When does a Dirac level dive? Critical couplings of a Coulomb field with a cubic cap

In the continuum in three dimensions (ħ = c = 1, unit mass), the radial Dirac equations are G′ + κG/r = (1 + E − V)F and F′ − κF/r = (1 − E + V)G. Here V = −ζf, with f = (4 − r³/0.000008)/0.06 for r < 0.02 and 1/r beyond. For κ = −1, 1 and −2, bound the ζ at which the lowest level reaches the lower continuum, E = −1. Errors are relative to that ζ.

Bounds are rounded outwards (lower ones down, upper ones up). Errors come from the printed numbers.

At E = −1, eliminating F leaves the form ∫[(G′ + κG/r)²/(ζf) + (2 − ζf)G²] dr, which is positive until the level dives. Completing the square with any y(r) gives ζ ≥ inf L, where L = (2 + y′ − 2κy/r)/((1 + y²)f). Setting the form to zero for a trial G, with averages in G², gives ζ ≤ (1 + √(1 + PK))/P, with P = ⟨f⟩ and K = ⟨(G′/G + κ/r)²/f⟩. From a simple start, and with coefficients from convex optimization, each step adds the term that does best and can be rounded and proved in interval arithmetic, with near ties going to the shorter formula. A few of the others, picked by rank, are compared with it, using unrounded and uncertified optima. The tables give L at a few radii, the lower bound's error, and the time to round and prove it. Errors are measured from the middle of a validated node count's interval.

Take κ = −1.
1. With y = 1, L = (2 + 2/r)/(2f) ≥ 1.01, tightest at r ≈ 0.020.
2. Adding r/(0.02 + r) removes 72% of the error. That gain would be 95% as large with r/(0.0001 + r²) and 41% with r/(0.04 + r²). The constant drops out. With y = 1.3r/(0.02 + r), y′ + 2y/r = 65(3 + 100r)/(1 + 50r)² and L ≥ 1.168, tightest at r ≈ 0.019 and 0.11.
A node count gives 1.22989 < ζ < 1.22990.
step | L(0.008) | L(0.023) | L(0.064) | L(0.19) | L(0.7) | error | time
1 | 1.92 | 1.02 | 1.06 | 1.19 | 1.70 | 18% | 10 ms
2 | 1.715 | 1.186 | 1.184 | 1.193 | 1.526 | 5.0% | 30 ms
G = r e^(−19r) has P ≈ 18.1091 and K = ⟨19²/f⟩ ≈ 28.5402, so ζ ≤ 1.312 (6.7%). G = r^(3/2) e^(−12r^(1/3)) has P ≈ 13.0770 and K = ⟨(0.5/r − 4/r^(2/3))²/f⟩ ≈ 17.5928, so ζ ≤ 1.2389 (0.73%).

Take κ = 1.
1. With y = −1, L = (2 + 2/r)/(2f) ≥ 1.01, tightest at r ≈ 0.020.
2. Adding 1/√r removes 65% of the error. That gain would be 99.6% as large with 1/r. The constant drops out. With y = −0.185/√r, y′ − 2y/r = 0.4625/r^(3/2) and L ≥ 1.21, tightest at r ≈ 0.019 and 0.16.
3. Adding e^(−200r) removes 60% of the error. That gain would be 55% as large with r e^(−200r). With y = −0.208/√r − 9e^(−200r), y′ − 2y/r = 0.52/r^(3/2) + (18/r + 1800)e^(−200r) and L ≥ 1.274, tightest at r ≈ 0.019 and 0.15.
A node count gives 1.3170 < ζ < 1.3171.
step | L(0.007) | L(0.02) | L(0.049) | L(0.14) | L(0.5) | error | time
1 | 2.18 | 1.02 | 1.05 | 1.14 | 1.50 | 23% | 10 ms
2 | 2.04 | 1.22 | 1.29 | 1.22 | 1.55 | 8.1% | 40 ms
3 | 1.289 | 1.280 | 1.302 | 1.276 | 1.597 | 3.3% | 80 ms
G = r² e^(−30r) has P ≈ 14.9350 and K = ⟨(3/r − 30)²/f⟩ ≈ 30.7753, so ζ ≤ 1.51 (15%). G = r^(5/2) e^(−17r^(1/3)) has P ≈ 9.55074 and K = ⟨(3.5/r − 17/(3r^(2/3)))²/f⟩ ≈ 14.5215, so ζ ≤ 1.343 (2.0%).

Take κ = −2.
1. With y = 1, L = (2 + 4/r)/(2f) ≥ 2.01, tightest at r ≈ 0.020.
2. Adding 1/(0.02 + r) removes 69% of the error. That gain would be 96% as large with r/(0.0001 + r²). With y = 1.36 − 0.025/(0.02 + r), y′ + 4y/r = 5.44/r − 2.5(2 + 75r)/(r(1 + 50r)²) and L ≥ 2.135, tightest at r ≈ 0.019 and 0.13.
3. Adding r/(0.01 + r²) removes 31% of the error. That gain would be 84% as large with r e^(−10r). With y = 1.6 − 0.031/(0.02 + r) − 0.037r/(0.01 + r²), y′ + 4y/r = 6.4/r − 3.1(2 + 75r)/(r(1 + 50r)²) − 18.5(1 + 60r²)/(1 + 100r²)² and L ≥ 2.152, tightest at r ≈ 0.020, 0.075 and 0.22.
A node count gives 2.1906 < ζ < 2.1907.
step | L(0.01) | L(0.027) | L(0.063) | L(0.16) | L(0.5) | error | time
1 | 3.11 | 2.03 | 2.06 | 2.16 | 2.50 | 8.2% | 9 ms
2 | 2.915 | 2.178 | 2.164 | 2.139 | 2.313 | 2.5% | 60 ms
3 | 2.960 | 2.178 | 2.156 | 2.158 | 2.216 | 1.8% | 0.2 s
G = r² e^(−42r) has P ≈ 20.7311 and K = ⟨42²/f⟩ ≈ 105.083, so ζ ≤ 2.31 (5.4%). G = r^(5/2) e^(−19r^(1/3)) has P ≈ 13.1854 and K = ⟨(0.5/r − 19/(3r^(2/3)))²/f⟩ ≈ 59.6990, so ζ ≤ 2.206 (0.70%).

The local and trial bounds alone prove that κ = −1 dives before κ = 1, and prove that κ = 1 dives before κ = −2. With ζ = Z/137, they put the critical charge for κ = −1 between 160.0 and 169.8.